Three-photon Rabi model with a Kerr term: can a converged truncation be trusted?

A doublet (σz = ±1, σ₊ = σ₋† = |↑⟩⟨↓|) couples to an untruncated oscillator a. In units of a's quantum,
H = a†a + σz + 0.00135a†²a² + 0.03(a³ + a†³)(σ₊ + σ₋).
Among the states that H connects to |1,↓⟩ (one quantum), the lowest level seems to settle when a few are kept. Is that plateau the sector's ground energy?

Bounds are rounded outwards (lower ones down, upper ones up). Gaps and percentages come from the printed numbers, and the percentage for the plateau is rounded up.

a³σ₊ annihilates |1,↓⟩, and a†³σ₊ and a†³σ₋ alternately generate |1,↓⟩, |4,↑⟩, |7,↓⟩, |10,↑⟩, |13,↓⟩, …. In this chain d(n) = ⟨n|H|n⟩ and β(n) = ⟨n−1|H|n⟩², counting sites from 0.
|6j+1,↓⟩: d(2j) = (6j+1) − 1 + 0.00135(6j+1)(6j) = 0.0486j² + 6.0081j, β(2j) = 0.0009(6j+1)(6j)(6j−1).
|6j+4,↑⟩: d(2j+1) = (6j+4) + 1 + 0.00135(6j+4)(6j+3) = 0.0486j² + 6.0567j + 5.0162, β(2j+1) = 0.0009(6j+4)(6j+3)(6j+2).
Thus d = 0, 5.0162, 6.0567, 11.1215, 12.2106, 17.324, 18.4617, 23.6237, … and β = 0, 0.0216, 0.189, 0.648, 1.5444, 3.024, 5.2326, 8.316, ….

Cut after sites 1, 2, 3, 4, 6 and 8, the chain gives the upper bounds −0.00430235, −0.00432922, −0.00432948, −0.00432948, −0.00432948 and −0.00432948.

Further along, a flat wave of alternating sign has about this energy:
n | (d(n) + d(n+1))/2 | β(n+1) | β(n+2) | mean d minus both √β
2 | 8.5891 | 0.648 | 1.5444 | 6.54
4 | 14.7673 | 3.024 | 5.2326 | 10.7
10 | 33.8851 | 32.3136 | 41.958 | 21.7
20 | 67.6921 | 224.9856 | 258.687 | 36.6
40 | 142.5961 | 1674.6696 | 1800.225 | 59.2
100 | 425.6281 | 25036.0416 | 25787.079 | 107
200 | 1091.7481 | 197330.0616 | 200289.969 | 200
400 | 3152.9881 | 1566892.1016 | 1578643.749 | 645

For any weight q > 0, a link can lower the energy by at most qψ(n)² + (β/q)ψ(n−1)², by a completed square. So H ≥ diag R, with R(n) = d(n) − q(n) − β(n+1)/q(n+1) and q(0) = 0. The weights q(2j) = 0.00125(6j+1)(6j) and q(2j+1) = 0.00125(6j+4)(6j+3) give
R(2j) = 0.0486j² + 6.0081j − 0.00125(6j+1)(6j) − 0.72(6j+2) = 0.0036j² + 1.6806j − 1.44,
R(2j+1) = 0.0486j² + 6.0567j + 5.0162 − 0.00125(6j+4)(6j+3) − 0.72(6j+5) = 0.0036j² + 1.6842j + 1.4012.
So the lowest energy is E ≥ R(0) = −1.44.

Now keep up to 5 sites exact. Beyond site 4, R(n) ≥ R(6) = 3.6342 ≥ x = −0.00434, so there the pivots of H − x, eliminated inwards by p(n) = d(n) − x − β(n+1)/p(n+1), are at least q(n). From q(5) = 0.3, rounding down:
p(4): 12.21494 − 3.024/0.3 → 2.13494
p(3): 11.12584 − 1.5444/2.13494 → 10.40244
p(2): 6.06104 − 0.648/10.40244 → 5.99874
p(1): 5.02054 − 0.189/5.99874 → 4.98903
p(0): 0.00434 − 0.0216/4.98903 → 0.00001
All are positive, so E ≥ −0.00434. Each row below is a separate certificate, whose pivots keep more digits than the worked ones. With S = d(0) − E ≈ 0.00433:
last site kept | lower (pivots) | upper (chain cut there) | gap/S | time
1 | −0.016 | −0.004 | 2.8 | 5 ms
2 | −0.00492 | −0.00432 | 0.14 | 7 ms
3 | −0.00433016 | −0.00432948 | 1.6e-4 | 6 ms
4 | −0.004329506 | −0.004329489 | 3.9e-6 | 6 ms

So the plateau is the lowest level, to within 0.0007% of S. The last trial state peaks on site 0, |1,↓⟩, with ⟨a†a⟩ ≈ 1.00 and ⟨σz⟩ ≈ −0.998 (uncertified). The first bound is short by 33156% of S.